CO₂²¹⁺ as an equilateral triangle, lowest π state: a lower bound from the local energy, built term by term

An electron moves around these fixed nuclei, with positions (x, y, z) in bohr:
  1: charge 6 at (0.86, 0, 0)
  2: charge 8 at (−0.18, 0.6, 0)
  3: charge 8 at (−0.18, −0.6, 0)
E is the lowest level that is odd in z. In atomic units, without the constant repulsion between the nuclei, H = −∇²/2 + V, where V is the sum over the nuclei of −(charge)/(distance from the nucleus). The lowest such state is χ = z times a positive function, as it has no nodes beyond those that its symmetry forces. Since ∇²χ = 0, ∇²(χf) = χΔf, where Δf = ∇²f + 2∇χ·∇f/χ.
A variational calculation with many Gaussians gives E ≈ −20.521 (computed). The task is to prove a lower bound without a basis set.

Terms that are alike share a coefficient, and are written as sums:
  Σ is over all the nuclei
  Σ_A is over nucleus 1
  Σ_B is over nuclei 2 and 3
  Σ_K is over the pairs (1, 2) and (1, 3), 1.2 apart
  Σ_L is over the pair (2, 3), 1.2 apart
  Σ_T is over the triple (1, 2, 3)
Inside a sum, a, b and d are the electron's distances from the first, second and third nucleus. So |∇a| = 1 and Δa = 4/a, and c = ∇a·∇b is the cosine of the angle between the directions to the two nuclei. Also r² = x² + y² + z².

The local energy of φ = χ exp(−S) is
  W = Hφ/φ = V + ΔS/2 − |∇S|²/2.
For any state ψ of this symmetry, integration by parts gives ⟨ψ|H − W|ψ⟩ = ∫|∇ψ − ψ∇φ/φ|²/2 ≥ 0, so E ≥ inf W (Barta's inequality). Here S must be finite inside the region. It may have cusps, but no kink across a surface, which would add a delta function to W. W is concave in the coefficients of S, so optimizing them is a convex problem with one constraint for each configuration, and only a few constraints are active. Adding a multiple of f to S changes W at the rate Δf/2 − ∇S·∇f. It can raise the best bound by at most its coefficient times the sum of these rates, weighted by the active constraints' Lagrange multipliers. Limits are for ε → 0⁺. Where W diverges, the constraint is that its leading coefficient is not negative, and the rates are those of that coefficient. The rates use the printed coefficients. Multipliers and optimized values are only computed. The multipliers add up to 1, apart from those where W diverges, and negligible ones are left out. “Proved” means that W ≥ the bound was verified for all configurations by interval arithmetic on boxes, with 1/r as a coordinate far away, and with each pole bounded through its coefficient. Proved bounds are rounded down, and the gaps and their percentages come from the bounds and E as printed.

Start with S = α Σ_A(a) + β Σ_B(a), a product of orbitals on all the nuclei. W's poles at the nuclei must not be negative, so α ≥ 3 and β ≥ 4. But far away all the ∇a are parallel, so |∇S|² tends to at least 121, and the best bound is only −121/2. S needs each cusp only near its own nucleus.

Each new term comes from a scan of simple ones, with additive constants sized from the variational calculation. Every candidate in turn is added, with all the coefficients roughly optimized, and one is picked by how close its bound comes to the computed E, with a penalty for a long formula. The other candidates shown are sampled afterwards, favouring those that gain, but leaving out any that beat it or nearly tie. Pairs of the candidates shown are tried too, though some may be skipped. A pair is kept only if it looks clearly better than those tried that include the term picked and have no tiny coefficient. The search also tries dropping a term that it added earlier. These tries are reported only when they are adopted.

Round 1. About 200 candidates are tried for a term γf, including these:
  f = Σ_A(ln(1 + a²)), Δf = Σ_A(10/(1 + a²) − 4a²/(1 + a²)²).
  f = ln(0.5 Σ_A(exp(−2a)) + Σ_B(exp(−2a))).
  f = ln(Σ(1/(3 + a)²)), for which, with m for the sum, ∇m = Σ((−2/(3 + a)³)∇a), Δm = Σ(6/(3 + a)⁴ − 8/(a(3 + a)³)) and Δf = Δm/m − |∇m|²/m².
  f = Σ_K((a − b)³), Δf = Σ_K(−12a²/b + 48a + 12b²/a − 48b − 12ac + 12bc).
  f = x²/(1 + r²), Δf = 2/(1 + r²) − 18x²/(1 + r²)² + 8r²x²/(1 + r²)³.
  f = Σ_L((a − b)⁴), Δf = Σ_L(16(a − b)³/a − 16(a − b)³/b + 24(1 − c)(a − b)²).
With all the coefficients optimized again:
  f | best γ | bound
  Σ_A(ln(1 + a²)) | no gain (meaning under about 1% of what is left to gain)
  ln(0.5 Σ_A(exp(−2a)) + Σ_B(exp(−2a))) | −2.2 | −21.1
  ln(Σ(1/(3 + a)²)) | −22 | −22.4
  Σ_K((a − b)³) | no gain
  x²/(1 + r²) | no gain
  Σ_L((a − b)⁴) | −0.44 | −34.8
Keep ln(0.5 Σ_A(exp(−2a)) + Σ_B(exp(−2a))), so that S = α Σ_A(a) + β Σ_B(a) + γ ln(0.5 Σ_A(exp(−2a)) + Σ_B(exp(−2a))).
With γ = −2.16, β = 0.36 and α = 0.37, E ≥ −21.09 is proved, which leaves a gap of 0.57 to the computed E.
At the optimum, the active constraints are:
  (1) (0.16, 0, 0.52), 0.86 from nuclei 2 and 3: multiplier 0.8
  (2) (−0.37, 0.8, 0), 0.28 from nucleus 2: multiplier 0.2

Round 2. About 190 candidates are tried for a term δf, including these:
  f = ln(0.1 + r²), Δf = 10/(0.1 + r²) − 4r²/(0.1 + r²)².
  f = Σ_T(ln(a² + b² + d²)).
  f = Σ_L(ln(a + b)), Δf = Σ_L(4/(a(a + b)) + 4/(b(a + b)) − 2(1 + c)/(a + b)²).
  f = Σ_K(ln(a² + b²)), Δf = Σ_K(20/(a² + b²) − 4a²/(a² + b²)² − 4b²/(a² + b²)² − 8abc/(a² + b²)²).
  f = Σ_K(ab/(a + b)), Δf = Σ_K(4a/(b(a + b)) + 4b/(a(a + b)) + 2c/(a + b) − 2a(3 + c)/(a + b)² − 2b(3 + c)/(a + b)² + 4ab(1 + c)/(a + b)³).
  f = ln(0.7 Σ_A(exp(−5a)) + Σ_B(exp(−5a))).
  f = Σ_L(ln(1 + (a − b)²)), Δf = Σ_L(8(a − b)/(a(1 + (a − b)²)) − 8(a − b)/(b(1 + (a − b)²)) + 4(1 − c)/(1 + (a − b)²) + 8(a − b)²(c − 1)/(1 + (a − b)²)²).
With all the coefficients optimized again:
  f | rates at (1), (2) | weighted sum | best δ | bound
  ln(0.1 + r²) | −0.22, −6.5 | −1.5 | −0.015 | −21.05
  Σ_T(ln(a² + b² + d²)) | 1.2, −4.5 | 0.06 | no gain
  Σ_L(ln(a + b)) | −0.24, −1.2 | −0.43 | −0.47 | −20.88
  Σ_K(ln(a² + b²)) | 2.17, −9.64 | −0.19 | no gain
  Σ_K(ab/(a + b)) | −0.062, −0.68 | −0.19 | −0.37 | −21.04
  ln(0.7 Σ_A(exp(−5a)) + Σ_B(exp(−5a))) | 6.4, −9.8 | 3.2 | 0.061 | −20.91
  Σ_L(ln(1 + (a − b)²)) | 1.9, −5.0 | 0.52 | 0.20 | −20.97
Keep Σ_L(ln(a + b)), so that S = α Σ_A(a) + β Σ_B(a) + γ ln(0.5 Σ_A(exp(−2a)) + Σ_B(exp(−2a))) + δ Σ_L(ln(a + b)).
With δ = −0.5, γ = −2.1, β = 0.73 and α = 0.33, E ≥ −20.89 is proved, which leaves a gap of 0.37.
At the optimum, the active constraints are:
  (1) (0.23, 0, 0.64), 0.90 from nucleus 1: multiplier 0.53
  (2) (0.05, 0, 0), 0.64 from nuclei 2 and 3: multiplier 0.24
  (3) (−0.34, 0.87, 0), 0.31 from nucleus 2: multiplier 0.23

Round 3. About 190 candidates are tried for a term ηf, including these:
  f = ln(0.7 Σ_A(exp(−8a)) + Σ_B(exp(−8a))).
  f = Σ_A(1/(0.1 + a²)), Δf = Σ_A(8a²/(0.1 + a²)³ − 10/(0.1 + a²)²).
  f = ln(0.5 Σ_A(exp(−3a)) + Σ_B(exp(−3a))).
  f = Σ_K(ln(a² + b²)).
  f = Σ_T(ln(a + b + d)).
  f = Σ_L(1/(a + b)), Δf = Σ_L(−4/(a(a + b)²) − 4/(b(a + b)²) + 4(1 + c)/(a + b)³).
With all the coefficients optimized again:
  f | rates at (1), (2), (3) | weighted sum | best η | bound
  ln(0.7 Σ_A(exp(−8a)) + Σ_B(exp(−8a))) | 20, 6.7, −8.4 | 10 | 0.013 | −20.80
  Σ_A(1/(0.1 + a²)) | 2.6, −4.2, 2.5 | 0.95 | 0.014 | −20.88
  ln(0.5 Σ_A(exp(−3a)) + Σ_B(exp(−3a))) | 3.9, −4.4, −2.5 | 0.44 | 0.40 | −20.72
  Σ_K(ln(a² + b²)) | −1.59, 17.5, −9.58 | 1.2 | 0.0080 | −20.88
  Σ_T(ln(a + b + d)) | −0.71, 4.2, −2.2 | 0.13 | no gain
  Σ_L(1/(a + b)) | 0.737, −3.29, 1.44 | −0.068 | −0.22 | −20.87
Keep ln(0.5 Σ_A(exp(−3a)) + Σ_B(exp(−3a))), so that S = α Σ_A(a) + β Σ_B(a) + γ ln(0.5 Σ_A(exp(−2a)) + Σ_B(exp(−2a))) + δ Σ_L(ln(a + b)) + η ln(0.5 Σ_A(exp(−3a)) + Σ_B(exp(−3a))).
With η = 0.4, δ = −0.42, γ = −2.83, β = 0.56 and α = 0.25, E ≥ −20.725 is proved, which leaves a gap of 0.20.

So far, S = 0.25 Σ_A(a) + 0.56 Σ_B(a) − 2.83 ln(0.5 Σ_A(exp(−2a)) + Σ_B(exp(−2a))) − 0.42 Σ_L(ln(a + b)) + 0.4 ln(0.5 Σ_A(exp(−3a)) + Σ_B(exp(−3a)))
gives E ≥ −20.725. The gap is 0.99% of the binding energy, −E.

The search went further. Those steps are left out, as each gained little or was not proved, but they did lead to a better bound. The best one proved is E ≥ −20.706, which leaves a gap of 0.19, and comes from
  S = 0.307 Σ_A(a) + 0.565 Σ_B(a) − 2.73 ln(0.5 Σ_A(exp(−2a)) + Σ_B(exp(−2a))) − 0.44 Σ_L(ln(a + b)) + 0.34 ln(0.5 Σ_A(exp(−3a)) + Σ_B(exp(−3a))) − 0.02(x³ − 3xy²)/(0.3 + r²)².